Casimir bounds for spins 2 on a polyhedron of 8 triangles and 2 quadrilaterals

All 8 sites have spin s = 2. H = Σ J Sᵢ·Sⱼ over 16 bonds:
J = 1 on 1–2, 1–3, 1–4, 2–3, 2–5, 3–4, 3–5, 3–6, 4–5, 4–6, 4–7, 5–6, 5–8, 6–7, 6–8, 7–8
Bound E₀, the lowest of its 390,625 energies, by splitting H into solvable pieces.

Bounds are rounded outwards (lower ones down, upper ones up). Gaps, the slack and its shares come from the printed numbers.

If H is a sum of pieces, E₀ is at least the sum of their lowest eigenvalues. S(A) sums the spins on the sites A, so S(A)² = Σ s(s+1) + 2Σ Sᵢ·Sⱼ. Two such spins of sizes a and b, coupled to c (written a ⊗ b → c), have S(A)·S(B) = [c(c+1) − a(a+1) − b(b+1)]/2. Images are under the 4 symmetries generated by (1 2)(4 5)(7 8) and (1 7)(2 8)(3 6).

Minimizing each bond, E₀ ≥ −16×2×(2 + 1) = −96. That would need S₃·S(1,2,4,5,6) = −5×6 = −30, below its minimum −22.

A star is a site with some of its neighbours. A linear program shares the couplings among stars:
  0.5 S₃·S(1,2,4,5,6) ≥ −0.5×2×(10 + 1) = −11; likewise S₆·S(3,4,5,7,8)
  0.5 S₄·S(1,3,5,6,7) ≥ −0.5×2×(10 + 1) = −11; likewise S₅·S(2,3,4,6,8)
  0.5 S₁·S(2,3,4) ≥ −0.5×2×(6 + 1) = −7; likewise S₂·S(1,3,5), S₇·S(4,6,8) and S₈·S(5,6,7)
Pairs in several pieces get their full J: 2×0.5 = 1 on 1–2, 1–3, 1–4, 3–4, 3–6, 4–5 (and pairs equivalent by symmetry). So E₀ ≥ −2×11 − 2×11 − 4×7 = −72. No weights do better: ⟨Sᵢ·Sⱼ⟩ = −6 on 1–2, 3–6, 4–5, 7–8; −4 on 1–3, 1–4, 2–3, 2–5, 3–4, 3–5, 4–6, 4–7, 5–6, 5–8, 6–7, 6–8 obeys all such inequalities at this energy. But it makes S(3,4,5,6)² = 24 + 2×(−4×4 − 2×6) = −32, below its minimum 0.

Adding triangles and tetrahedra:
  0.5 S(3,4,5,6)² ≥ 0
  0.5 S(1,2,3)² ≥ 0; likewise S(6,7,8)²
  S₄·S(1,7) ≥ −2×(4 + 1) = −10; likewise S₅·S(2,8)
Subtract the squares' s(s+1) terms, 5×6 = 30. So E₀ ≥ −2×10 − 30 = −50. Bicliques such as S(1,5)·S(2,3,4) gain nothing.

S(A)², S(B)² and S(A)·S(B) commute, so mixed pieces are solvable too, bonded or not:
  0.444 S₄·S(1,3,5,6,7) + 0.074 S(1,3,5,6,7)² is least at 2 ⊗ 6 → 4: 0.444×(−14) + 0.074×42 = −3.108 [2 images]
  0.172 S(1,3)·S(2,4,6) + 0.157 S(1,3)² + 0.041 S(2,4,6)² is least at 3 ⊗ 6 → 3: 0.172×(−21) + 0.157×12 + 0.041×42 = −0.006 [4 images]
  0.212 S₁·S(2,3,4) + 0.043 S(2,3,4)² is least at 2 ⊗ 4 → 2: 0.212×(−10) + 0.043×20 = −1.26 [4 images]
  −0.17 S₁·S(5,6,7) + 0.034 S(5,6,7)² is least at 2 ⊗ 5 → 7: −0.17×10 + 0.034×30 = −0.68 [4 images]
  0.056 S₄·S(1,5,7) + 0.009 S(1,5,7)² is least at 2 ⊗ 6 → 4: 0.056×(−14) + 0.009×42 = −0.406 [2 images]
  −0.232 S₃·S(7,8) + 0.116 S(7,8)² is least at 2 ⊗ 2 → 4: −0.232×4 + 0.116×6 = −0.232 [2 images]
  0.116 S₄·S(1,7) + 0.029 S(1,7)² is least at 2 ⊗ 4 → 2: 0.116×(−10) + 0.029×20 = −0.58 [2 images]
  −0.232 S₄·S(2,8) + 0.058 S(2,8)² is least at 2 ⊗ 4 → 6: −0.232×8 + 0.058×20 = −0.696 [2 images]
  0.016 S₃·S₆ ≥ −0.016×2×(2 + 1) = −0.096
Pairs in several pieces get their full J: 0.232 + 2×0.212 + 2×0.172 = 1 on 1–2; 0.314 + 0.212 + 0.172 + 0.148 + 0.086 + 0.068 = 1 on 1–3; 0.444 + 0.212 + 0.172 + 0.116 + 0.056 = 1 on 1–4; 0.148 + 0.086 + 0.082 + 0.068 + 0.018 − 0.17 − 0.232 = 0 on 1–5; 0.172 + 0.148 + 0.082 − 0.17 − 0.232 = 0 on 1–6; 0.148 + 0.116 + 0.058 + 0.018 − 2×0.17 = 0 on 1–7; 0.444 + 0.172 + 0.148 + 0.086 + 0.082 + 0.068 = 1 on 3–4; 4×0.172 + 2×0.148 + 0.016 = 1 on 3–6; 2×0.444 + 2×0.056 = 1 on 4–5 (and pairs equivalent by symmetry). Subtract the squares' s(s+1) terms, 4.278×6 = 25.668. So E₀ ≥ −2×3.108 − 4×0.006 − 4×1.26 − 4×0.68 − 2×0.406 − 2×0.232 − 2×0.58 − 2×0.696 − 0.096 − 25.668 = −43.592.

Any state's mean energy bounds E₀ from above. A collinear state with 2, 3, 4, 8 down frustrates 2–3, 3–4, 5–6, 6–7 and gives −12×4 + 4×4 = −32. In a coupled state Sᵢ acts as gᵢS(A) (projection theorem), with g = 1 at first. Joining A to B adds the energy K times the product S(A)·S(B), where K = Σ J gᵢgⱼ over the bonds between them:
  Align S(2,4) to 4: g = 1/2.
  Align S(5,7) to 4: g = 1/2.
  S(5,7) with S₈, 4 ⊗ 2 → 2: product (6 − 20 − 6)/2 = −10, K = 2×1×(1/2) = 1, energy −10; g scales by (20 − 10)/6 = 5/3 and −2/3.
  S₃ with S(5,7,8), 2 ⊗ 2 → 4: product (20 − 6 − 6)/2 = 4, K = 1×(5/6) = 5/6, energy 10/3; g scales by 1/2 and 1/2.
  S(3,5,7,8) with S₆, 4 ⊗ 2 → 2: product (6 − 20 − 6)/2 = −10, K = 1×(1/2) + 2×1×(5/12) + 1×(−1/3) = 1, energy −10; g scales by (20 − 10)/6 = 5/3 and −2/3.
  S₁ with S(2,4), 2 ⊗ 4 → 2: product (6 − 6 − 20)/2 = −10, K = 2×1×(1/2) = 1, energy −10; g scales by (6 − 10)/6 = −2/3 and 5/3.
  S(1,2,4) with S(3,5,6,7,8), 2 ⊗ 2 → 0: product (0 − 6 − 6)/2 = −6, K = 2×1×(−2/3)×(5/6) + 2×1×(5/6)×(5/6) + 3×1×(25/36)×(5/6) = 145/72, energy −145/12.
So E₀ ≤ −3×10 + 10/3 − 145/12 = −38.75, with S = 0.

method | certified E₀ | relative gap to −42.024
16 bonds | ≥ −96.000 | 128%
+ 120 stars | ≥ −72.000 | 71%
+ 11 triangles and tetrahedra | ≥ −50.000 | 19%
+ 25 bicliques | ≥ −50.000 | 19%
23 pieces as above | ≥ −43.592 | 3.7%
best mixed pieces found (<0.1 s) | ≥ −43.541 | 3.6%
SDP, ⟨O†O⟩ ≥ 0 for O linear in the spins (10 moments, <0.1 s) | ≥ −51.963 | 24%
SDP, O quadratic (128 moments, <0.1 s) | ≥ −42.611 | 1.4%
collinear | ≤ −32.000 | 24%
coupled | ≤ −38.750 | 7.8%
matrix-product state (80 multiplets kept, S = 0, 0.5 s) | ≤ −42.024 | 0

Uncertified ⟨Sᵢ·Sⱼ⟩, averaged over images, in the matrix-product state (coupled state in brackets): −3.99 (−5.00) on 1–2, −1.61 (−0.42) on 1–3, −4.41 (−4.24) on 1–4, −0.10 (−0.42) on 3–4, −5.12 (−5.00) on 3–6, −4.42 (−3.47) on 4–5. The last split's slack, −42.024 + 43.592 = 1.568, divides among its pieces by how far their means in that state (from unrounded correlations) exceed their minima:
piece | mean | minimum | share with images
0.172 S(1,3)·S(2,4,6) + 0.157 S(1,3)² + 0.041 S(2,4,6)² | 0.114 | −0.006 | 31%
0.212 S₁·S(2,3,4) + 0.043 S(2,3,4)² | −1.177 | −1.26 | 21%
−0.17 S₁·S(5,6,7) + 0.034 S(5,6,7)² | −0.607 | −0.68 | 19%
−0.232 S₃·S(7,8) + 0.116 S(7,8)² | −0.123 | −0.232 | 14%
0.116 S₄·S(1,7) + 0.029 S(1,7)² | −0.503 | −0.58 | 10%
0.444 S₄·S(1,3,5,6,7) + 0.074 S(1,3,5,6,7)² | −3.094 | −3.108 | 2%
0.056 S₄·S(1,5,7) + 0.009 S(1,5,7)² | −0.392 | −0.406 | 2%
−0.232 S₄·S(2,8) + 0.058 S(2,8)² | −0.685 | −0.696 | 1%
0.016 S₃·S₆ | −0.082 | −0.096 | 1%
Rounding makes the shares total 101%.